Random isotopes in a harmonic sawtooth chain: the zero-point energy

Atoms of mass 1 on the infinite sawtooth chain (a base chain of A sites, with a tip B joined to both ends of each base bond) have one displacement x each. An A site (1/2 of all) has 2 tip bonds and 2 base bonds, and a B site has 2 tip bonds. A bond costs ½K(x_i − x_j)², with K = 2 (tip) and 1 (base), and each site has a tether x². Independently, with probability 1/5, each atom has its mass multiplied by 1/4.
Bound the quantum ground-state energy per atom, e, with ħ = 1.

Bounds and ranges, including those in percent, are rounded outwards (lower ends down, upper ends up). Gaps and other percentages come from the printed bounds.

Let ξ = 1 or 4 be the factor on an atom's inverse mass, so that ξ_k = ⟨ξᵏ⟩ = 1.6, 4, 13.6, 52, 205.6. With D the force-constant matrix in mass-weighted coordinates, e = ½ tr √D per atom. This is 1.282240 to 1.282241 if every ξ = 1, and 2.564481 to 2.564482 if every ξ = 4. It is jointly concave in the ξ's and, as a trace norm, jointly convex in their square roots. By Jensen's inequality, the uniform crystal with ξ = 1.6 gives e ≤ 1.6220, and that with ξ = 1.44 = ⟨√ξ⟩² gives e ≥ 1.5386. The latter is also the energy of two pure domains, up to rounding.

At most μ₀ = 1 mode per atom can have ω > 0. The moments μ_k = tr Dᵏ per atom are sums over closed walks on the atoms. Staying has the weight 8/m on A and 6/m on B, and stepping along a bond −K/m. Using one atom j times brings a factor ξ_j:
μ₁ = 7ξ₁ = 11.2
μ₂ = 50ξ₂ + 9ξ₁² = 223.04
μ₃ = 364ξ₃ + 192ξ₁ξ₂ − 12ξ₁³ = 6130.048
μ₄ = 2696ξ₄ + 1856ξ₁ξ₃ + 929ξ₂² − 254ξ₁²ξ₂ = 192841.6
μ₅ = 20272ξ₅ + 17120ξ₁ξ₄ + 17160ξ₂ξ₃ − 1480ξ₁²ξ₃ − 1660ξ₁ξ₂² − 200ξ₁³ξ₂ = 6428510.72

Now 2e sums ω over the modes, and μ_k sums ω²ᵏ. By Hölder's inequality, e ≤ ½√(μ₀μ₁) ≤ 1.6734 and e ≥ ½√(μ₁³/μ₂) ≥ 1.2548. Polynomials that are nonnegative for ω ≥ 0 and have no odd power beyond ω, summed over the modes, do better:
(ω − 3)²(ω − 5)²(ω² + 16ω + 79) = ω⁶ − 83ω⁴ + 3811ω² − 15360ω + 17775 ≥ 0, so 30720e ≤ 17775μ₀ + 3811μ₁ − 83μ₂ + μ₃, or e ≤ 1.5650.
ω(ω − 3)²(ω − 6)²(11ω³ + 198ω² + 1251ω + 2916) = 11ω⁸ − 1026ω⁶ + 33291ω⁴ − 539460ω² + 944784ω ≥ 0, so 1889568e ≥ 539460μ₁ − 33291μ₂ + 1026μ₃ − 11μ₄, or e ≥ 1.4738.

Such polynomials with n double roots need the moments up to μ_2n, and the best roots are Gauss nodes. The moments are exact, from an expansion in the fluctuations of ξ with the listed number of terms.
n | μ_2n/μ_(2n−1) | terms | e ≥ | e ≤ | gap/upper bound | seconds from n − 1 to n
2 | 31.5 | 273 | 1.477 | 1.558 | 5.2% | 0.003
3 | 34.4 | 1079 | 1.515 | 1.546 | 2.0% | 0.006
4 | 35.6 | 3706 | 1.5320 | 1.5417 | 0.63% | 0.01
5 | 36.3 | 11672 | 1.53827 | 1.54111 | 0.18% | 0.03
6 | 36.8 | 35110 | 1.53958 | 1.54091 | 0.086% | 0.1
8 | 37.5 | 292788 | 1.540718 | 1.540835 | 0.0076% | 0.9
10 | 38.0 | 2305264 | 1.540810 | 1.540829 | 0.0012% | 7
In all, 1.540810 ≤ e ≤ 1.540829.

The random mixture lies 0.137% to 0.140% above two pure domains, so zero-point motion strictly favours demixing. At other probabilities, with n = 9:
probability | μ₁ | μ₂ | e ≥ | e ≤ | excess over domains
0.1 | 9.1 | 140.21 | 1.411623 | 1.411662 | 0.082% to 0.085%
0.25 | 12.25 | 265.0625 | 1.605268 | 1.605317 | 0.153% to 0.158%
0.5 | 17.5 | 481.25 | 1.926736 | 1.926768 | 0.175% to 0.178%
0.75 | 22.75 | 707.5625 | 2.246504 | 2.246517 | 0.115% to 0.116%
0.9 | 25.9 | 848.21 | 2.437511 | 2.437516 | 0.051% to 0.052%